Bounds from concavity in the site-dependent Hubbard model on the chain at n = 1

Spin-½ electrons move on an infinite one-dimensional lattice with sites A and B in each cell. Each cell's bonds, with the far end's cell offset in brackets, are A–B, B–A(1). Each site has two bonds.

  H = −Σ_bonds t T_ij + Σ_sites (U/2) q_i²,

with T_ij = Σ_σ (c†_iσ c_jσ + h.c.) and q_i = n_i − 1. Here t = 1; U = 0 on A; U = 12 on B. There is n = 1 electron per site, and e is the ground-state energy per site. Let x = 12 be the value of U where it is not zero. What do energy bounds at other values of x prove about w = ⟨∂H/∂x⟩ per site, in any ground state at x = 12?

Bounds on e and w are rounded outwards (lower ones down, upper ones up). Gaps come from the printed numbers.

Here w = 0.25⟨q_i² on B⟩, averaged over equivalent terms. The ground state at x = 12 is a trial state at any other x, so e(x) ≤ e(12) + (x − 12)w. A lower bound at a larger x therefore limits w from below, and one at a smaller x from above.

Lower bounds come from Anderson's argument. In a symmetry-averaged state equivalent terms have equal means, so one cell of H has the same mean as any cluster operator h with the same total coefficient for each type of term. That mean is at least the lowest level of h over all particle numbers. The coefficients are optimized on the sites A0 B0 A1 B1, and then on A0 B0 A1 B1 A2 B2 A3, there with T_ij and S_i·S_j allowed on further pairs (S_i the spin at i), in 0.9 s a point. Sites are named by position, so B1 is site B of cell 1. Upper bounds are from matrix-product states of bond dimension up to 56. The gap between the two is given relative to the energy that the upper bound gains over uncorrelated sites, filled at random so as to minimize just the on-site terms. These have energy 0.

At x = 12, with sites numbered from 1 as listed, the coefficients on four sites round to
  h = −T_12 − T_23 + 6 q_2².
With 0, 1, 2, … electrons the lowest levels are about 6.00, −0.32, −1.123, −1.123, −1.123, −1.123, −1.123, −0.32, 6.00. The proved minimum gives e ≥ −1.1232/2 = −0.5616.

At x = 24, the coefficients on four sites round to
  h = −T_12 − T_23 + 12 q_2².
The levels are about 12.00, −0.16, −0.633, −0.633, −0.633, −0.633, −0.633, −0.16, 12.00. The proved minimum gives e ≥ −0.6333/2 ≥ −0.3167.

The table's other lower bounds, including all those on 7 sites, come from separate certificates that are not shown. Unless stated otherwise, what follows uses the better lower bound in each row.
x | lower bound, 4 sites | lower bound, 7 sites | upper bound | gap
0 | −1.4143 | −1.3066 | – | –
3 | −1.0881 | −0.9871 | – | –
6 | −0.8508 | −0.7644 | −0.7382 | 3.5%
9 | −0.6822 | −0.6107 | – | –
12 | −0.5616 | −0.5023 | −0.4842 | 3.7%
18 | −0.4076 | −0.3647 | – | –
24 | −0.3167 | −0.2835 | −0.2732 | 3.8%
36 | −0.2170 | −0.1945 | – | –
48 | −0.1645 | −0.1474 | – | –

The chords from x = 12 are:
  to 0: w ≤ (−0.4842 + 1.3066)/12 ≤ 0.069
  to 3: w ≤ (−0.4842 + 0.9871)/9 ≤ 0.056
  to 6: w ≤ (−0.4842 + 0.7644)/6 ≤ 0.047
  to 9: w ≤ (−0.4842 + 0.6107)/3 ≤ 0.043
  to 18: w ≥ (−0.3647 + 0.4842)/6 ≥ 0.019
  to 24: w ≥ (−0.2835 + 0.4842)/12 ≥ 0.016
  to 36: w ≥ (−0.1945 + 0.4842)/24 ≥ 0.012
  to 48: w ≥ (−0.1474 + 0.4842)/36 ≥ 0.009
So 0.019 ≤ w ≤ 0.043, from x = 18 and 9. The trial state has 0.029 (uncertified). With four sites the range is 0.013 to 0.062.

At x = 6 the best chords go to 9 and 3: w ≥ (−0.6107 + 0.7382)/3 ≥ 0.042 and w ≤ (−0.7382 + 0.9871)/3 ≤ 0.083, against 0.060 in the trial state.
At x = 24 the best chords go to 36 and 18: w ≥ (−0.1945 + 0.2732)/12 ≥ 0.006 and w ≤ (−0.2732 + 0.3647)/6 ≤ 0.016, against 0.010 in the trial state.
Thus w falls by at least 0.026 from x = 6 to 24. Concavity also fills in the table: e(15) is at least the average of −0.5023 and −0.3647, so at least −0.4335, and at most −0.4842 + 3 × (0.043) ≤ −0.3552.